Rotating before bounding: the XXZ model on an open chain of three sites

Each site has a spin ½ with Pauli matrices X, Y, Z, and a string is a product of these. Enclose the lowest eigenvalue E₀ of
  (a) H = 2X₁X₂ + 2Y₁Y₂ + 2X₂X₃ + 2Y₂Y₃ + Z₁Z₂ + Z₂Z₃
  (b) H = X₁X₂ + Y₁Y₂ + X₂X₃ + Y₂Y₃ + 3Z₁Z₂ + 3Z₂Z₃
  (c) H = −3X₁X₂ − 3Y₁Y₂ − 3X₂X₃ − 3Y₂Y₃ + 2Z₁Z₂ + 2Z₂Z₃

Bounds, including intermediate ones, are rounded outwards (lower ones down, upper ones up). Percentages come from the rounded numbers as printed.

(a) A sum Σ aP of mutually anticommuting strings squares to Σ a², so it is at least −√(Σ a²). Splitting the terms into such groups,
  2X₁X₂ + Z₂Z₃ ≥ −√(4 + 1) = −√5
  Z₁Z₂ + 2Y₂Y₃ ≥ −√(1 + 4) = −√5
  2Y₁Y₂ + 2X₂X₃ ≥ −√(4 + 4) = −2√2
and E₀ ≥ −2√2 − 2√5 ≥ −7.3006.

A unitary U = exp(iθG/2) keeps the spectrum but changes this bound, so G and θ can be chosen to improve it. A string P that anticommutes with G becomes U†PU = cP + i·sPG, where c = cos θ and s = sin θ. G = Y₁Z₂X₃ with c = 0.6, s = −0.8 sends
  2Y₁Y₂ → 1.2Y₁Y₂ + 1.6X₂X₃, 2X₂X₃ → 1.2X₂X₃ − 1.6Y₁Y₂, Z₁Z₂ → 0.6Z₁Z₂ − 0.8X₁X₃, Z₂Z₃ → 0.6Z₂Z₃ + 0.8Y₁Y₃
and gives H′ = 2X₁X₂ − 0.4Y₁Y₂ + 2.8X₂X₃ + 2Y₂Y₃ + 0.6Z₁Z₂ − 0.8X₁X₃ + 0.6Z₂Z₃ + 0.8Y₁Y₃.

Grouping again,
  2X₁X₂ + 2Y₂Y₃ ≥ −2.829
  0.6Z₁Z₂ + 2.8X₂X₃ + 0.8Y₁Y₃ ≥ −2.974
  −0.4Y₁Y₂ − 0.8X₁X₃ + 0.6Z₂Z₃ ≥ −1.078
so E₀ ≥ −6.881.

For an upper bound, use the original H and take the state (unnormalized, with Z = 1 on ↑):
  3|↑↓↓⟩ − 5|↓↑↓⟩ + 3|↓↓↑⟩ on sites 1, 2 and 3, with ⟨X₁X₂⟩ = ⟨Y₁Y₂⟩ = ⟨X₂X₃⟩ = ⟨Y₂Y₃⟩ = −30/43, ⟨Z₁Z₂⟩ = ⟨Z₂Z₃⟩ = −25/43
This gives ⟨H⟩ = 2·(−30/43) + 2·(−30/43) + 2·(−30/43) + 2·(−30/43) − 25/43 − 25/43 = −290/43 ≤ −6.7441.

Hence −6.881 ≤ E₀ ≤ −6.7441, a gap of 2.0% of the trial energy's depth below the spectrum's mean (at 0). Numerically (uncertified) E₀ ≈ −6.7446, so the lower bound has over 99% of the slack.

(b) Grouping the terms,
  X₁X₂ + 3Z₂Z₃ ≥ −√(1 + 9) = −√10
  3Z₁Z₂ + Y₂Y₃ ≥ −√(9 + 1) = −√10
  Y₁Y₂ + X₂X₃ ≥ −√(1 + 1) = −√2
and E₀ ≥ −√2 − 2√10 ≥ −7.7388.

G = Z₁Y₂X₃ with c = 0.96, s = −0.28 sends
  Y₁Y₂ → 0.96Y₁Y₂ + 0.28X₁X₃, X₂X₃ → 0.96X₂X₃ + 0.28Z₁Z₂, Y₂Y₃ → 0.96Y₂Y₃ − 0.28Z₁Z₃, 3Z₁Z₂ → 2.88Z₁Z₂ − 0.84X₂X₃
and gives H′ = X₁X₂ + 0.96Y₁Y₂ + 0.28X₁X₃ + 0.12X₂X₃ + 3.16Z₁Z₂ + 0.96Y₂Y₃ − 0.28Z₁Z₃ + 3Z₂Z₃.
G = Y₁X₂Z₃ with c = 0.96, s = 0.28 sends
  X₁X₂ → 0.96X₁X₂ − 0.28Z₁Z₃, 0.96Y₁Y₂ → 0.9216Y₁Y₂ + 0.2688Z₂Z₃, 0.12X₂X₃ → 0.1152X₂X₃ + 0.0336Y₁Y₃, −0.28Z₁Z₃ → −0.2688Z₁Z₃ − 0.0784X₁X₂, 3Z₂Z₃ → 2.88Z₂Z₃ − 0.84Y₁Y₂
and gives H″ = 0.8816X₁X₂ − 0.5488Z₁Z₃ + 0.0816Y₁Y₂ + 3.1488Z₂Z₃ + 0.28X₁X₃ + 0.1152X₂X₃ + 0.0336Y₁Y₃ + 3.16Z₁Z₂ + 0.96Y₂Y₃.

Grouping again,
  0.8816X₁X₂ + 3.1488Z₂Z₃ + 0.0336Y₁Y₃ ≥ −3.271
  3.16Z₁Z₂ + 0.28X₁X₃ + 0.96Y₂Y₃ ≥ −3.315
  0.0816Y₁Y₂ + 0.1152X₂X₃ − 0.5488Z₁Z₃ ≥ −0.567
so E₀ ≥ −7.153.

For an upper bound, use the original H and take the state:
  |↑↓↓⟩ − 4|↓↑↓⟩ + |↓↓↑⟩ on sites 1, 2 and 3, with ⟨X₁X₂⟩ = ⟨Y₁Y₂⟩ = ⟨X₂X₃⟩ = ⟨Y₂Y₃⟩ = −4/9, ⟨Z₁Z₂⟩ = ⟨Z₂Z₃⟩ = −8/9
This gives ⟨H⟩ = −4/9 − 4/9 − 4/9 − 4/9 + 3·(−8/9) + 3·(−8/9) = −64/9 ≤ −7.1111.

Hence −7.153 ≤ E₀ ≤ −7.1111, a gap of 0.59% of the trial energy's depth below the spectrum's mean (at 0). Numerically E₀ ≈ −7.1231, so the lower bound has 71% of the slack.

(c) Grouping the terms,
  −3X₁X₂ + 2Z₂Z₃ ≥ −√(9 + 4) = −√13
  2Z₁Z₂ − 3Y₂Y₃ ≥ −√(4 + 9) = −√13
  −3Y₁Y₂ − 3X₂X₃ ≥ −√(9 + 9) = −3√2
and E₀ ≥ −3√2 − 2√13 ≥ −11.4538.

G = Y₁Z₂X₃ with c = 0.6, s = −0.8 sends
  −3Y₁Y₂ → −1.8Y₁Y₂ − 2.4X₂X₃, −3X₂X₃ → −1.8X₂X₃ + 2.4Y₁Y₂, 2Z₁Z₂ → 1.2Z₁Z₂ − 1.6X₁X₃, 2Z₂Z₃ → 1.2Z₂Z₃ + 1.6Y₁Y₃
and gives H′ = −3X₁X₂ + 0.6Y₁Y₂ − 4.2X₂X₃ − 3Y₂Y₃ + 1.2Z₁Z₂ − 1.6X₁X₃ + 1.2Z₂Z₃ + 1.6Y₁Y₃.
G = Z₁X₂Y₃ with c = 0.6, s = 0.8 sends
  −3X₁X₂ → −1.8X₁X₂ − 2.4Y₁Y₃, −4.2X₂X₃ → −2.52X₂X₃ + 3.36Z₁Z₃, −3Y₂Y₃ → −1.8Y₂Y₃ − 2.4Z₁Z₂, 1.2Z₁Z₂ → 0.72Z₁Z₂ − 0.96Y₂Y₃, 1.6Y₁Y₃ → 0.96Y₁Y₃ − 1.28X₁X₂
and gives H″ = −3.08X₁X₂ − 1.44Y₁Y₃ + 0.6Y₁Y₂ − 2.52X₂X₃ + 3.36Z₁Z₃ − 2.76Y₂Y₃ − 1.68Z₁Z₂ − 1.6X₁X₃ + 1.2Z₂Z₃.

Grouping again,
  −3.08X₁X₂ + 3.36Z₁Z₃ − 2.76Y₂Y₃ ≥ −5.329
  −1.68Z₁Z₂ − 2.52X₂X₃ − 1.44Y₁Y₃ ≥ −3.354
  0.6Y₁Y₂ − 1.6X₁X₃ + 1.2Z₂Z₃ ≥ −2.089
so E₀ ≥ −10.772.

For an upper bound, use the original H and take the state:
  3|↑↑↓⟩ + 5|↑↓↑⟩ + 4|↑↓↓⟩ + 3|↓↑↑⟩ + 7|↓↑↓⟩ + 4|↓↓↑⟩ on sites 1, 2 and 3, with ⟨X₁X₂⟩ = ⟨Y₁Y₂⟩ = ⟨X₂X₃⟩ = ⟨Y₂Y₃⟩ = 43/62, ⟨Z₁Z₂⟩ = ⟨Z₂Z₃⟩ = −37/62
This gives ⟨H⟩ = −3·(43/62) − 3·(43/62) − 3·(43/62) − 3·(43/62) + 2·(−37/62) + 2·(−37/62) = −332/31 ≤ −10.7096.

Hence −10.772 ≤ E₀ ≤ −10.7096, a gap of 0.58% of the trial energy's depth below the spectrum's mean (at 0). Numerically E₀ ≈ −10.7178, so the lower bound has 87% of the slack.